Weighted clusters for the spin-1 bilinear-biquadratic model on the bilayer ruby lattice, J = (1, 1, 1), b = 1.5

Spins 1 sit on the infinite bilayer ruby lattice. Its 2D cell has twelve sites (A1 to A12), and A4(0,1) is A4 shifted by (0,1) cells. Each cell's 30 bonds form three symmetry classes:
class 1, J₁ = 1: A1–A3, A1–A9, A2–A4, A2–A5, A3–A9, A4–A5, A6–A8, A6–A12, A7–A10, A7–A11, A8–A12, A10–A11 (in a layer, making triangles)
class 2, J₂ = 1: A1–A2, A1–A4(0,1), A2–A9(−1,0), A3–A4(1,0), A3–A5, A5–A9(0,−1), A6–A10(1,0), A6–A11, A7–A8, A7–A12(−1,0), A8–A10(0,1), A11–A12(0,−1) (in a layer, making hexagons)
class 3, J₃ = 1: A1–A8, A2–A7, A3–A6, A4–A10, A5–A11, A9–A12 (rungs, making dimers)
H = Σ J [Sᵢ·Sⱼ + b (Sᵢ·Sⱼ)²] counts each bond once, with b = 1.5 and ħ = 1. Bound the ground-state energy per site, e.

Bounds are rounded outwards (lower ones down, upper ones up). Unless stated otherwise, gaps and percentages come from the printed numbers.

Let c₁, c₂, c₃ be the means of ⟨S·S⟩ over each class and q₁, q₂, q₃ those of ⟨(S·S)²⟩ over each class. Then e = c₁ + c₂ + 0.5 c₃ + 1.5 q₁ + 1.5 q₂ + 0.75 q₃. One bond has S·S = −2, −1, 1 at total spin 0, 1, 2, with levels 4, 0.5, 2.5. Term by term, e ≥ (5/2) × 0.5 = 1.2500.

Any state bounds e from above. These repeat a unit along the given cell vectors, perhaps with commuting or disjoint gates on top, so that interval arithmetic can evaluate them on the infinite lattice.
optimized unit | repeated by | e ≤
twelve unentangled spins | (1,0) (0,1) | 3.75 + 10⁻⁶
one 10-site and one 2-site cluster | (1,0) (0,1) | 3.3966
two 10-site and one 4-site cluster joined by eight 3-site gates | (1,0) (1,−2) | 3.2835

For Anderson's cluster bound, spread one cell's total couplings, 12 for c₁, 12 for c₂, 6 for c₃, 18 for q₁, 18 for q₂ and 9 for q₃, over the matching terms in a cluster, to make an operator W. Averaged over its symmetry copies, ⟨W⟩ = 12e in the ground state, so e ≥ λ/12 for its lowest eigenvalue λ. The weights can be tuned, and other terms added with weights that cancel over equivalent places, since neither changes that average. These are five of 37 clusters tried with tuned weights, each the best trade-off of bound and simplicity in its size range, except IV, picked as a weaker contrast:
I, A1 with its five neighbours: A1, A8, A3, A9, A2, A4(0,1)
II, a square with three of its twelve neighbours: A1, A2, A7, A8, A5, A11, A3
III, a square with four of its ten neighbours: A1, A2, A5, A3, A6, A7, A8, A11
IV, a square with four of its ten neighbours: A1, A3, A6, A8, A4(1,0), A4(0,1), A10(1,0), A10(0,1)
V, a square with six of its ten neighbours: A1, A3, A6, A8, A9, A12, A2, A5, A7, A11

The table has certified lower bounds on e, with the number of free weights in brackets. The gap is from a row's best bound to the best trial state's energy, relative to 1.7165, that state's depth below the infinite-temperature energy 5.
cluster | sites | bonds by class | equal weights | tuned weights | added pair terms | added four-site terms | gap | seconds
I | 6 | 3+2+1 | 2.5638 | 2.7780 (2) | none free | none free | 29% | 0.2
II | 7 | 3+3+3 | 2.5640 | 2.7020 (12) | 2.7580 (28) | 2.7902 (91) | 29% | 2
III | 8 | 4+4+4 | 2.8292 | none free | none free | none free | 26% | 0.1
IV | 8 | 2+4+4 | 2.2043 | 2.3107 (2) | none free | none free | 57% | 0.5
V | 10 | 8+4+5 | 2.7176 | 2.8814 (8) | 2.8930 (12) | not run | 23% | 12
On V, tuned weights close 29% of the gap from 2.7176 and added pair terms 2.0%. The 7 sites of II beat the 8 of IV by 0.4795.

Number the sites of V from 1 to 10. Each row's terms share its weight evenly.
for | terms | equal weight | mean in a ground state of that W | tuned weight
c₁ | 1–2, 3–4 | 3 | −0.311 | 5.6
c₁ | 1–5, 2–5, 3–6, 4–6 | 6 | −0.722 | 1.3
c₁ | 7–8, 9–10 | 3 | −0.321 | 5.1
c₂ | 1–7, 2–8, 3–10, 4–9 | 12 | −0.719 | 12
c₃ | 1–4, 2–3 | 2.4 | −0.104 | 3.2
c₃ | 5–6 | 1.2 | −0.279 | 0.2
c₃ | 7–9, 8–10 | 2.4 | −0.229 | 2.6
q₁ | 1–2, 3–4 | 4.5 | 1.145 | 7.7
q₁ | 1–5, 2–5, 3–6, 4–6 | 9 | 1.042 | 3.4
q₁ | 7–8, 9–10 | 4.5 | 1.119 | 6.9
q₂ | 1–7, 2–8, 3–10, 4–9 | 18 | 1.027 | 18
q₃ | 1–4, 2–3 | 3.6 | 1.212 | 4.7
q₃ | 5–6 | 1.8 | 1.119 | 0.1
q₃ | 7–9, 8–10 | 3.6 | 1.161 | 4.2
Equal weights let c₁ be −0.722 on 1–5 but −0.311 on the equivalent 1–2. Tuning gives these two terms the weights 0.33 and 2.8, and both means become −0.450 in a mixture of the tuned W's lowest states. For total Sᶻ = 0, 1, 2, 3, 4, W's lowest levels are 34.5757, 34.5757, 34.9411, 35.2784, 35.8995, and no other sector goes below the least of them. With these rounded weights, interval Cholesky factorization proves W ≥ 34.5757, so e ≥ 2.8813. The table's 2.8814 comes from a separate certificate, with the weights tuned to seven decimals.

That optimum still tells apart operators that the lattice makes equivalent. Added terms equalize the sets (a) and (b) in turn.
set | added terms | mean just before its turn | weight
(a) | S·S on 1–3, 2–4 | −0.021 | 0.13
(a) | S·S on 1–6, 2–6, 3–5, 4–5 | 0.026 | 0.82
(a) | S·S on 7–10, 8–9 | −0.138 | −0.95
(b) | (S·S)² on 1–3, 2–4 | 1.395 | 0.19
(b) | (S·S)² on 1–6, 2–6, 3–5, 4–5 | 1.456 | 0.97
(b) | (S·S)² on 7–10, 8–9 | 1.345 | −1.16
The 14 earlier weights are now 5.75, 1.53, 4.72, 12, 3.31, 0.29, 2.4, 8.11, 3.88, 6.01, 18, 4.98, 0.32, 3.7. With this rounding, W ≥ 34.7117, so e ≥ 2.8926, a gain of 0.0113. With unrounded weights, the two steps bring 52% and 48% of the gain. The table's 2.8930 comes from a separate certificate, with the weights tuned to seven decimals.

The best lower bound is the table's entry for V with added pair terms, whose certificate isn't printed. So 2.8930 ≤ e ≤ 3.2835, which is 0.4665 to 0.8570 below the unentangled state's 3.75. Diagonalizing 12 sites with periods (1,0) (0,1) gives an uncertified 2.9747.
uncertified mean | optimum of cluster V | best trial state | difference × coefficient in e
c₁ | −0.4027 | −0.4663 | −0.0636
c₂ | −0.6461 | −0.2345 | 0.4116
c₃ | −0.2454 | −0.1632 | 0.0411
q₁ | 1.0987 | 1.0413 | −0.0861
q₂ | 1.0417 | 1.1061 | 0.0966
q₃ | 1.1384 | 1.1265 | −0.0089
The last column adds up to 0.3907, which differs from cluster V's gap of 0.3905 owing to rounding.

Reusing cluster III, without added terms, at other values of b gives these bounds, beside some of its uncertified means:
b | e ≥ | q₁ | q₂ | q₃
0 | −3.3076 | 2.50 | 2.50 | 2.01
0.5 | −0.4819 | 2.08 | 2.08 | 1.91
1 | 1.4486 | 1.13 | 1.13 | 1.19
2 | 4.1543 | 1.04 | 1.04 | 1.07
2.5 | 5.4533 | 1.03 | 1.03 | 1.05
3.5 | 8.0142 | 1.01 | 1.01 | 1.04
Used as a trial state at another b, the original ground state has energy e + (q₁ + q₂ + 0.5 q₃)(b − 1.5), which can't be below that row's bound. Since e ≤ 3.2835, b = 1 gives q₁ + q₂ + 0.5 q₃ ≤ (1.4486 − 3.2835)/(−0.5) ≤ 3.670.